Temple's bound for He₃H₂⁷⁺ as an evenly spaced chain

Nuclei 1–5, of charges 2, 1, 2, 1, 2, are fixed on the z axis at 0, 1.5, 3, 4.5 and 6. An electron in ℝ³, at distances r₁, …, r₅ from them, has H = −½Δ − 2/r₁ − 1/r₂ − 2/r₃ − 1/r₄ − 2/r₅ in atomic units. We enclose its ground energy E from a trial function's mean ⟨H⟩ and variance σ².

Bounds are rounded outwards (lower ones down, upper ones up), and gaps come from the printed numbers. Each basis's ⟨H⟩ and Eckart's numerator are rounded up, and ρ and Eckart's denominator down.

The point group D∞h makes the sites within {1,5} and {2,4} equivalent. The distances, which the sums use unrounded, are
site | to 1 | to 2 | to 3 | to 4 | to 5 | others' charge/distance, summed | ⟨H⟩ in its 1s orbital
1 | 0 | 1.5 | 3 | 4.5 | 6 | 1.89 | −3.88
2 | 1.5 | 0 | 1.5 | 3 | 4.5 | 3.44 | −3.61
3 | 3 | 1.5 | 0 | 1.5 | 3 | 2.67 | −4.65

The ground state has no node, so the group leaves it unchanged, and all trial functions below are invariant too. If ρ is at most the next level of that symmetry, then ⟨(H−E)(H−ρ)⟩ ≥ 0, so E ≥ ⟨H⟩ − σ²/(ρ − ⟨H⟩) once ⟨H⟩ < ρ. Birman–Schwinger with N Sturmian shells on each of the 5 sites and a bounded tail certifies these floors under the first three such levels:
N | lowest | second | third | time
2 | −8.02 | −8.01 | −5.65 | 50 ms
4 | −5.48 | −5.30 | −3.79 | 40 ms
6 | −4.92 | −4.52 | −3.26 | 50 ms
8 | −4.79 | −4.22 | −3.04 | 70 ms
12 | −4.73 | −4.05 | −2.91 | 0.2 s
20 | −4.707 | −3.989 | −2.856 | 0.8 s
So take ρ = −3.99.

As a first trial function u, add up
e^(−2rᵢ²) for i = 1,5;
2e^(−2rᵢ²) for i = 2,4;
2e^(−0.4r₃²) + 10e^(−2r₃²) + 7e^(−12r₃²).
With T = −½Δ and V = T − H, normalized u has ⟨T⟩ = 2.055, ⟨V⟩ = 6.712, ‖Tu‖² = 15.10, 2⟨Tu,Vu⟩ = 48.77 and ⟨V²⟩ = 59.38. So ⟨H⟩ is in [−4.658, −4.657] and σ² = ‖Hu‖² − ⟨H⟩² ≈ 15.10 − 48.77 + 59.38 − 21.69, from unrounded integrals, is at most 4.02, which gives E ≥ −4.658 − 4.02/0.667 ≥ −10.7.

Now give each site Gaussians with exponents 0.1×2.5ʲ, j = 0–31 for s, 1–10 for p, 1–6 for d and 2–4 for f, and keep their combinations of that symmetry; the interval integrals take 10 s. Temple uses the Ritz vector, and Lehmann's bound is Temple's maximized over the basis, which grows in j or in angular momentum, whichever gives the smaller σ². The split is the percentage of σ² within 0.06 of a site, from 0.06 to 0.6, and beyond 0.6 (uncertified).
basis | size | ⟨H⟩ | σ² ≤ | split | Temple | Lehmann | its gap/(−E)
s, j≤3 | 12 | −4.536 | 3.96 | 40/53/7 | −11.79 | −10.02 | 117%
s, j≤6 | 21 | −4.691 | 2.80 | 87/12/1 | −8.69 | −7.43 | 58%
s, j≤10 | 33 | −4.696 | 0.578 | 95/2/3 | −5.52 | −5.39 | 15%
s, j≤15 | 48 | −4.696 | 0.0850 | 68/14/18 | −4.82 | −4.81 | 2.4%
s, j≤20 | 63 | −4.6961 | 0.0355 | 22/34/44 | −4.747 | −4.739 | 0.91%
sp, j≤20 | 83 | −4.6986 | 0.0177 | 39/23/38 | −4.724 | −4.719 | 0.43%
spd, j≤20 | 101 | −4.69939 | 0.00596 | 97/1/2 | −4.7078 | −4.7076 | 0.17%
spd, j≤25 | 116 | −4.699394 | 0.000753 | 78/10/12 | −4.70046 | −4.70040 | 0.021%
spd, j≤31 | 134 | −4.699394 | 0.000205 | 20/35/45 | −4.69969 | −4.69964 | 0.0052%
spdf, j≤31 | 140 | −4.699396 | 0.000141 | 31/28/41 | −4.69960 | −4.69957 | 0.0037%
In the last row Temple's bound is 0.000141/0.709 ≈ 0.00020 under ⟨H⟩, and beats the Sturmian floor −4.707.

Raising the top exponent from 9.1×10⁶ to 8.9×10⁸ divides σ² by 7.9 and lifts Temple's bound by 0.0073, while the unrounded ⟨H⟩ moves by less than 10⁻⁹. A missing cusp costs variance in proportion to (charge × ψ)² at the site. The best ψ has |ψ| = 0.096 at {1,5}, |ψ| = 0.22 at {2,4} and |ψ| = 1.5 at {3}, which, counting every site, predicts shares of 1%, 1% and 98%; within 0.06 of the sites, the row spd, j≤20 has 1%, 1% and 98%.

Leaving out some of the 140 functions moves the two unrounded bounds as follows:
left out | ⟨H⟩ rises by | Lehmann falls by
j>10 | 2.2×10⁻⁵ | 0.65
exponents up to 0.25 | 0.00013 | 0.00075
p | 0.00024 | 0.0049
d | 0.00066 | 0.0078
f | 1.9×10⁻⁶ | 7.0×10⁻⁵
those on {1,5} | 0.0017 | 0.00059
those on {2,4} | 0.0084 | 0.033
those on {3} | 0.27 | 0.35

The second level's floor from N = 4, −5.30, is under E itself and can't serve as ρ. With ρ = −4.52 from N = 6, Temple's last gap would be 0.00079 in place of 0.00020. Lehmann's method with two levels under ρ = −2.86 gives E ≥ −4.69946. Its floor for the second level of this symmetry, with the second Ritz value, puts that level in [−3.970446, −3.970364], which is [0.72895, 0.72910] above E. By Eckart's inequality, at most (⟨H⟩ − E)/(ρ − E) ≤ 6.4×10⁻⁵/0.709 ≤ 9.1×10⁻⁵ of the last Ritz vector's squared norm lies outside the true state. Altogether −4.69946 ≤ E ≤ −4.699396.